Magnetization steps of spins 1 on a three-armed dendrimer

All 10 sites have spin s = 1. H = Σ J Sᵢ·Sⱼ over 9 bonds:
J = 2 on 2–5, 2–6, 3–7, 3–8, 4–9, 4–10
J = 1 on 1–2, 1–3, 1–4
Bound the lowest energy E(S) of each total spin. With M the total Sᶻ, which M are provably the ground state's in H − hM?

Bounds on E(S) are rounded outwards (lower ones down, upper ones up), and the largest ε is rounded up. Gaps, steps and percentages come from the printed numbers.

The polarized state has E(10) = 3×1 + 6×2 = 15. A magnon Σ uᵢS⁻ᵢ lowers this by ε if εuᵢ = Σⱼ J sⱼ(uᵢ − uⱼ). Here Σⱼ J sⱼ is 3 on {1}, 5 on {2,3,4} and 2 on {5…10}, which leads to ε(ε − 2)³(ε² − 7ε + 2)²(ε² − 10ε + 20) = 0. The largest ε is the top root of ε² − 10ε + 20, just under 7.2361. With each spin split into 2s spins 1/2, magnons are bosons whose hard cores and SᶻSᶻ repulsion (J > 0) only raise the energy, so E(10 − k) ≥ 15 − 7.2361k, and ε is the saturation field.

For S = 5, split H − 4.5M into solvable pieces, whose minima add up to a lower bound. S(A) sums the spins on the sites A, and a ⊗ b → c gives the sizes of two spins and of their sum. M′ is a piece's own M:
  0.5 S₁·S(2,3,4) is least at 1 ⊗ 3 → 2: 0.5×(−4) = −2
  1.5 S₂·S(5,6) − 3M′ is least at 1 ⊗ 2 → 1: 1.5×(−3) − 3×1 = −7.5; likewise S₃·S(7,8) and S₄·S(9,10)
  0.5 S₂·S(1,5,6) − 1.5M′ is least at 1 ⊗ 3 → 2: 0.5×(−4) − 1.5×2 = −5; likewise S₃·S(1,7,8) and S₄·S(1,9,10)
Bonds in several pieces get their full J: 2×0.5 = 1 on 1–2; 1.5 + 0.5 = 2 on 2–5 (and bonds equivalent by symmetry). The pieces' fields total 3×1.5 = 4.5 on 1; 3 + 1.5 = 4.5 on 2…10. The sum is −2 − 3×7.5 − 3×5 = −39.5, so at M = S, E(S) ≥ −39.5 + 4.5S.

A moment bound minimizes ⟨H⟩ requiring only ⟨O†O⟩ ≥ 0 for spin polynomials O of a given degree (at degree 3, scalars and vectors on connected sites), and that S² acts as S(S+1) in the moments used. From degree 2 it also uses two facts about a sector's lowest state: ⟨[H, Sᵢ·Sⱼ×Sₖ]⟩ = 0, and ⟨[O, [H, O]]⟩ ≥ 0 for O = Σ c Sᵢ·Sⱼ. At S = 5 the sizes are 7 (<0.1 s), 86 (<0.1 s) and 154 (<0.1 s) moments. Certified bounds on E(S), with the pieces retuned for each S:
S | multiplets | magnons ≥ | pieces ≥ | degree 1 ≥ | degree 2 ≥ | degree 3 ≥ | trial ≤
9 | 9 | 7.763 | 7.285 | −9.435 | 7.296 | 7.760 | 7.764
8 | 45 | 0.527 | −0.429 | −15.831 | 0.319 | 0.852 | 0.925
7 | 155 | −6.709 | −7.286 | −21.505 | −5.939 | −5.641 | −5.610
6 | 405 | −13.945 | −12.500 | −26.463 | −11.479 | −10.987 | −10.889
5 | 837 | −21.181 | −17.000 | −29.857 | −16.298 | −15.800 | −15.720
4 | 1398 | −28.417 | −21.000 | −29.034 | −20.300 | −20.278 | −20.272
3 | 1890 | −35.653 | −21.000 | −28.167 | −19.886 | −19.831 | −19.804
2 | 2025 | −42.889 | −21.000 | −27.243 | −19.454 | −19.360 | −19.306
1 | 1585 | −50.125 | −21.000 | −26.237 | −18.992 | −18.849 | −18.800
0 | 603 | −57.361 | −21.000 | −24.727 | −18.153 | −18.030 | −17.803

Relative to the spectrum's width, about 15 + 20.272 = 35.272, the worst gaps to the trial energies are 112% for magnons (at S = 0), 9.1% for pieces (at S = 0), 49% for degree 1 (at S = 9), 1.7% for degree 2 (at S = 8) and 0.64% for degree 3 (at S = 0).

M = S is lowest wherever its trial energy − hS is below the lower bound − hS′ of every other spin S′. That proves these steps below saturation:
  M = 4 between h = 0 and −15.8 + 20.272 = 4.472
  M = 5 between h = −15.72 + 20.278 = 4.558 and −10.987 + 15.72 = 4.733
  M = 6 between h = −10.889 + 15.8 = 4.911 and −5.641 + 10.889 = 5.248
  M = 7 between h = −5.61 + 10.987 = 5.377 and 0.852 + 5.61 = 6.462
  M = 8 between h = 0.925 + 5.641 = 6.566 and 7.763 − 0.925 = 6.838
  M = 9 between h = 7.764 − 0.852 = 6.912 and 15 − 7.764 = 7.236
The widest of these, at 2/5 of the full M, spans 62% of the saturation field. With the upper and lower bounds swapped, the same test shows that S = 0, 1, 2 and 3 are never lowest at any h ≥ 0. The graph is bipartite, so Lieb–Mattis gives S = 4 at h = 0 without any numerics.